Lowest level of a quantum-well structure with 350 meV barriers

In this cross-section the outer rectangles reach to infinity. The inner columns are 8, 8 and 3 nm wide, and the inner rows, from the top, 5, 8 and 3 nm high.

  1    2   [3]   4    5
 [6]  [7]  [8]  [9]  10
 11   12  [13] [14]  15
[16] [17] [18] [19]  20
 21  [22]  23  [24]  25

Brackets mark the well material, with V = 0 and effective mass m = 0.067. Elsewhere V = 350 meV and m = 0.1. Bound the lowest level E of −∇·c∇ + V in the plane, where c = (38.1/m) meV·nm², and its binding energy below the continuum of the quantum wells. Then bound the probabilities of some well-occupied rectangles.

Bounds, including those on the binding energy and probabilities, are rounded outwards (lower ones down, upper ones up). Gaps, binding energies and the probabilities' ranges come from the printed bounds.

In meV and nm, c = 568.7 in the well and 381.0 outside. Motion along any one column or row costs at least that line's one-dimensional lowest level ε.

line | well widths | ε ≥
column 1, 6, 11, 16, 21 | 5 nm and 3 nm | 84.8
column 2, 7, 12, 17, 22 | 5 nm and unbounded | 0
column 3, 8, 13, 18, 23 | unbounded | 0
column 4, 9, 14, 19, 24 | unbounded | 0
column 5, 10, 15, 20, 25 | no well | 350
row 1, 2, 3, 4, 5 | 8 nm | 45.3
row 6, 7, 8, 9, 10 | unbounded | 0
row 11, 12, 13, 14, 15 | 11 nm | 28.1
row 16, 17, 18, 19, 20 | unbounded | 0
row 21, 22, 23, 24, 25 | 8 nm and 3 nm | 45.3

The outermost lines put the continuum's edge between 45.391 and 45.392. With ε as the potential along the other axis, and the smaller c throughout, the adiabatic bound is E ≥ 7.6 by columns and 22.0 by rows. Hard walls around an 11×16 nm rectangle give E ≤ 568.7×377π²/30976 ≤ 68.4, too high to show binding.

Hersch's method gives each shared border its own number p, and adds p∫ψ² over that border to the energy on one side and −p∫ψ² on the other, which changes nothing in total. Each rectangle then separates into intervals with these Robin coefficients at their ends (c∂ψ/∂n + pψ = 0), and E is at least the lowest rectangle's level. The table gives each interval's two coefficients and its ground state, with rounded constants and coordinates measured within the rectangle, and adds up the exact levels, each rounded down.

rectangle | x ends: ground state | y ends: ground state | level ≥
1 | (open, −2): exp(0.00525x) | (−346, open): exp(−0.908y) | 350 − 0.1 − 314.3 = 35.6
2 | (2, −284): cosh(0.745x + 0.0070) | (−198, open): exp(−0.520y) | 350 − 211.8 − 102.9 = 35.3
3 | (284, 308): sin(0.272(8−x) + 0.47) | (−66, open): exp(−0.116y) | 42.1 − 7.7 = 34.4
4 | (−308, 238): cosh(0.810(3−x) + 1.0) | (−158, open): exp(−0.415y) | 350 − 250.0 − 65.6 = 34.4
5 | (−238, open): exp(−0.625x) | (−252, open): exp(−0.661y) | 350 − 148.7 − 166.7 = 34.6
6 | (open, −176): exp(0.310x) | (346, 346): sin(0.397y + 0.58) | −54.5 + 89.6 = 35.1
7 | (176, −122): sinh(0.212x + 0.84) | (190, 198): cos(0.324y − 0.80) | −25.6 + 59.7 = 34.1
8 | (122, 100): cos(0.196x − 0.83) | (6, 66): cos(0.148y − 0.071) | 21.7 + 12.3 = 34.0
9 | (−100, 358): sin(0.167(3−x) + 0.26) | (−10, 158): sin(0.180(5−y) + 0.57) | 15.7 + 18.3 = 34.0
10 | (−358, open): exp(−0.940x) | (−4, 252): sin(0.237(5−y) + 0.34) | 350 − 336.4 + 21.3 = 34.9
11 | (open, −2): exp(0.00525x) | (−346, −346): cosh(0.909y − 3.6) | 350 − 0.1 − 315.1 = 34.8
12 | (2, −288): cosh(0.756x + 0.0069) | (−178, −190): cosh(0.506y − 1.6) | 350 − 217.8 − 97.7 = 34.5
13 | (288, 84): sin(0.219x + 0.41) | (90, −6): cos(0.109y − 0.97) | 27.3 + 6.7 = 34.0
14 | (−84, 350): sin(0.210(3−x) + 0.33) | (106, 10): cos(0.134y − 0.95) | 24.9 + 10.2 = 35.1
15 | (−350, open): exp(−0.919x) | (66, 4): cos(0.127y − 0.94) | 350 − 321.6 + 6.1 = 34.5
16 | (open, −168): exp(0.295x) | (32, 346): sin(0.384(3−y) + 0.56) | −49.7 + 83.9 = 34.2
17 | (168, −116): sinh(0.201x + 0.83) | (32, 178): cos(0.318y − 0.18) | −23.0 + 57.4 = 34.4
18 | (116, 62): cos(0.176x − 0.86) | (306, −90): sin(0.173y + 0.31) | 17.6 + 16.9 = 34.5
19 | (−62, 344): sin(0.256(3−x) + 0.40) | (222, −106): sinh(0.0630y + 0.16) | 37.2 − 2.3 = 34.9
20 | (−344, open): exp(−0.903x) | (110, −66): sinh(0.102y + 0.37) | 350 − 310.6 − 4.0 = 35.4
21 | (open, −344): exp(0.903x) | (open, −32): exp(0.0840y) | 350 − 310.6 − 2.7 = 36.7
22 | (344, 158): sin(0.251x + 0.39) | (open, −32): exp(0.0563y) | 35.9 − 1.9 = 34.0
23 | (−158, −142): cosh(0.428(8−x) − 1.3) | (open, −306): exp(0.803y) | 350 − 69.8 − 245.8 = 34.4
24 | (142, 328): cos(0.463x − 0.49) | (open, −222): exp(0.390y) | 121.9 − 86.7 = 35.2
25 | (−328, open): exp(−0.861x) | (open, −110): exp(0.289y) | 350 − 282.4 − 31.8 = 35.8

Hence E ≥ 34.0, set by rectangles 8, 9, 13 and 22. Subdividing tightens this. Each row below uses the optimal p on its grid for the lower bound, and Rayleigh–Ritz with piecewise biquadratic functions for the upper one. Those end in exponential tails.

parts per inner side | per open side | numbers p | lower | upper | gap/binding | time
1 | 1 | 40 | 34.29 | 38.43 | 43% | 10 ms
2 | 2 | 180 | 35.07 | 36.04 | 10% | 40 ms
4 | 4 | 760 | 35.47 | 35.71 | 2.5% | 0.1 s
8 | 8 | 3120 | 35.607 | 35.663 | 0.58% | 0.7 s
16 | 17 | 13284 | 35.645 | 35.660 | 0.15% | 6.2 s

It binds by 9.731 to 9.747 meV (the table divides by the first), where the adiabatic bound allows 23.4 and the certificate 11.4.

Add a potential ±v where the ground state has probability P. As a trial state it gives E(±v) ≤ E ± vP, so with E ≤ 35.660, Hersch's lower bounds on E(+v) and E(−v) confine P.

place | v | E(+v) ≥ | E(−v) ≥ | proved range of P | best trial state
13 | 2 | 36.324 | 34.856 | 33.2% to 40.2% | 36.7%
8 | 2 | 36.157 | 35.040 | 24.8% to 31.0% | 27.9%
3 | 2 | 35.890 | 35.288 | 11.5% to 18.6% | 15.0%
14 | 5 | 35.942 | 35.249 | 5.6% to 8.3% | 6.9%
the barrier | 5 | 35.723 | 35.489 | 1.2% to 3.5% | 2.4%